Ising model on the lattice of corner-sharing octahedra, with J₁, J₂, J₂′ and Y

The infinite lattice of corner-sharing octahedra consists of the integer points (x, y, z) with exactly one odd coordinate, with metric R² = x² + y² + z². Each site has a spin σ = ±1, and H = Σ J σᵢσⱼ + Σ Y σᵢσⱼσₖσₗ, counting each pair once, with couplings labelled by symmetry class. Y acts on every image of the tetrahedron (−1,0,0), (1,0,0), (0,1,0), (0,0,1) (4 per site).

class | R² | example | pairs per site
1 | 2 | (1,0,0) to (0,1,0) | 4
2 | 4 | (0,1,0) to (2,1,0), ends share 2 class-1 neighbours | 2
2′ | 4 | (−1,0,0) to (1,0,0), ends share 4 class-1 neighbours | 1

Bound the ground-state energy per site, E₀, for (J₁, J₂, J₂′, Y) = (3, 1, −1, 1), (3, −1, 3, 1), (−3, 2, −1, 1) and (−2, −1, 1, 1).

With spatial averages C = ⟨σᵢσⱼ⟩ and U = ⟨σᵢσⱼσₖσₗ⟩, the energy per site is E = 4J₁C₁ + 2J₂C₂ + J₂′C₂′ + 4YU. An inequality that holds in every state of a small cluster can be averaged over all the cluster's symmetry images. That makes it a linear constraint on these moments in any configuration, periodic or not. Below, a, b, c, … are the values on a cluster's sites, in order, and brackets give the classes of their pairs. Each step adds a constraint that the last optimum violates, and minimizes E again. The steps were picked from a wider search, with the final certificate known.

For (3, 1, −1, 1), E = 12C₁ + 2C₂ − C₂′ + 4U. Term by term, E ≥ −19 at the moments (C₁, C₂, C₂′, U) = (−1, −1, 1, −1).
On the equilateral triangle a (1,0,0), b (0,1,0), c (0,0,1) [all pairs in class 1], ⟨(a+b+c)²⟩ = 3 + 6C₁ ≥ 1, as the sum is odd, so L₁ = 1 + 3C₁ ≥ 0. It was −2 at the last optimum; now linear programming gives E ≥ −11 at (−1/3, −1, 1, −1).
On the right triangle a (1,0,0), b (0,1,0), c (2,1,0) [ab, ac in class 1; bc in 2], (a+b+c)² ≥ 1 gives L₂ = 1 + 2C₁ + C₂ ≥ 0. It was −2/3; now E ≥ −29/3 at (−1/3, −1/3, 1, −1).
On the tetrahedron a (−1,0,0), b (1,0,0), c (0,1,0), d (0,0,1) [ac, ad, bc, bd, cd in 1; ab in 2′; abcd in U], ⟨(1−a)(1−b)(1−c)(1−d) + (1+a)(1+b)(1+c)(1+d)⟩ = 2 + 10C₁ + 2C₂′ + 2U, so L₃ = 1 + 5C₁ + C₂′ + U ≥ 0. It was −2/3; now E ≥ −43/5 at (−1/5, −3/5, 1, −1).
On the tetrahedron a (−1,0,0), b (1,0,0), c (0,1,0), d (0,0,1), add these lines, whose means follow the arrows:
  −cd → −C₁
  −ab → −C₂′
  abcd → U
Over 2⁴ states the least sum is −1, so L₄ = 1 − C₁ − C₂′ + U ≥ 0. It was −4/5; now E ≥ −7 at (−1/3, −1/3, 1, −1/3).
The certificate is E + 7 = L₁ + 2L₂ + (3/2)L₃ + (5/2)L₄, in which no term is negative. From above, a search of periodic cells suggests σ = −1 only at (0,1,0), (1,2,0), (0,3,0), (0,0,1), (1,2,2), (0,0,3), with periods (2,0,2), (2,0,−2), (0,4,0) (12-site cell). Per cell 32 of 48, 16 of 24 and 0 of 12 pairs are antiparallel, which matches the optimum, so E₀ = −7.
Relative to the ordering energy (a uniformly random configuration’s energy minus this one’s), 7, the gap went 171%, 57%, 38%, 23%, 0, and dropping one constraint reopens it to 19% (L₂), 29% (L₃) or 23% (L₄). Dropping just L₁ costs nothing. For general couplings the multipliers are (4J₁ − 4J₂ − 3J₂′ − 8Y)/3 on L₁, 2J₂ on L₂, (J₂′ + 4Y)/2 on L₃ and (4Y − J₂′)/2 on L₄. Varying Y alone, the proof holds for 1/4 ≤ Y ≤ 11/8.

For (3, −1, 3, 1), E = 12C₁ − 2C₂ + 3C₂′ + 4U. With L₁ to L₄, E ≥ −33/5 at (1/5, 1, −1, −1).
On the sites of L₃, ⟨(1−a)(1−b)(1+c)(1+d) + (1+a)(1+b)(1−c)(1−d)⟩ = 2 − 6C₁ + 2C₂′ + 2U, so L₅ = 1 − 3C₁ + C₂′ + U ≥ 0. It was −8/5; now E ≥ −6 at (0, 1, 0, −1).
On a (0,−1,0), b (−1,0,0), c (1,0,0), d (0,1,0), e (0,0,1), add:
  2(ab + ac + bd + cd) + ae + be + ce + de → 12C₁
  2(ad + bc) → 4C₂′
  3(abce + abde + acde + bcde) → 12U
Over 2⁵ states the least sum is −4, so L₆ = 1 + 3C₁ + C₂′ + 3U ≥ 0. It was −2; now E ≥ −5 at (0, 1, −1, 0).
The certificate is E + 5 = 2L₃ + (2/3)L₆ + 2(1 − C₂) + (1/3)(1 + C₂′). Take σ = −1 only at (1,0,0), (0,1,0), (2,1,0), (1,2,0), (0,0,1), (2,0,1), (0,2,1), (2,2,1), (1,0,2), (0,1,2), (2,1,2), (1,2,2), with periods (4,0,0), (0,4,0), (0,0,4) (24-site cell). Per cell 48 of 96, 0 of 48 and 24 of 24 pairs are antiparallel, which matches the optimum, so E₀ = −5.
Relative to the ordering energy, 5, the gap went 32%, 20%, 0, and dropping one constraint reopens it to 53% (L₃) or 20% (L₆). As C₁ = (1/4)L₃ − (1/12)L₆ − (1/6)(1 + C₂′), any configuration within ε of E₀ has −(1/2)ε ≤ C₁ ≤ (1/8)ε.

For (−3, 2, −1, 1), E = −12C₁ + 4C₂ − C₂′ + 4U. With L₁ to L₆, E ≥ −13 at (1, −1, 1, 1).
On the sites of L₂, (b+c−a)² ≥ 1 gives L₇ = 1 − 2C₁ + C₂ ≥ 0. It was −2; now E ≥ −37/5 at (1/5, −3/5, 1/5, −3/5).
On the regular octahedron a (0,0,−1), b (0,−1,0), c (−1,0,0), d (1,0,0), e (0,1,0), f (0,0,1), add:
  ab + ac + ad + ae + bc + bd + bf + ce + cf + de + df + ef → 12C₁
  4(af + be + cd) → 12C₂′
  5(abcd + abce + abcf + abde + abdf + acde + acef + adef + bcdf + bcef + bdef + cdef) → 60U
Over 2⁶ states the least sum is −12, so L₈ = 1 + C₁ + C₂′ + 5U ≥ 0. It was −8/5; now E ≥ −7 at (1/3, −1/3, 1/3, −1/3).
The certificate is E + 7 = 2L₄ + (3/4)L₅ + 4L₇ + (1/4)L₈. Take σ = −1 only at (1,0,0), (0,1,0), (0,0,1), (1,0,2), (0,3,2), (0,0,3), with periods (2,0,2), (2,0,−2), (0,4,0) (12-site cell). Per cell 16 of 48, 16 of 24 and 4 of 12 pairs are antiparallel, which matches the optimum, so E₀ = −7.
Relative to the ordering energy, 7, the gap went 86%, 5.7%, 0, and dropping one constraint reopens it to 29% (L₄), 29% (L₅), 86% (L₇) or 5.7% (L₈). The simpler choice of σ = +1 everywhere has moments (1, 1, 1, 1), so the certificate's nonzero term is L₈ = 8, and it lies (1/4)·8 = 2 above the lower bound.

For (−2, −1, 1, 1), E = −8C₁ − 2C₂ + C₂′ + 4U. With L₁ to L₈, E ≥ −17/3 at (1/3, 1, 1/3, −1/3).
The certificate is E + 17/3 = (4/3)L₄ + (9/4)L₅ + (1/12)L₈ + 2(1 − C₂). Take σ = +1 only where z ≡ 1 mod 4 (6-site cell). Per cell 8 of 24, 0 of 12 and 2 of 6 pairs are antiparallel, which matches the optimum, so E₀ = −17/3.
Relative to the ordering energy, 17/3, dropping one constraint reopens the gap to 24% (L₄), 108% (L₅) or 2.4% (L₈). For general couplings the multipliers are (2Y − 2J₁ − 2J₂′)/3 on L₄, (J₂′ − 4J₁)/4 on L₅, (4J₁ + J₂′ + 8Y)/12 on L₈ and −2J₂ on (1 − C₂). Varying J₂ alone, the proof holds for J₂ ≤ 0. Above 0 the structure is beaten by σ = −1 only at (1,0,0), (0,1,0), (0,0,1), (1,0,2), (0,3,2), (0,0,3), with periods (2,0,2), (2,0,−2), (0,4,0) (12-site cell), with moments (1/3, −1/3, 1/3, −1/3).

The searches whose results were kept took 1 s.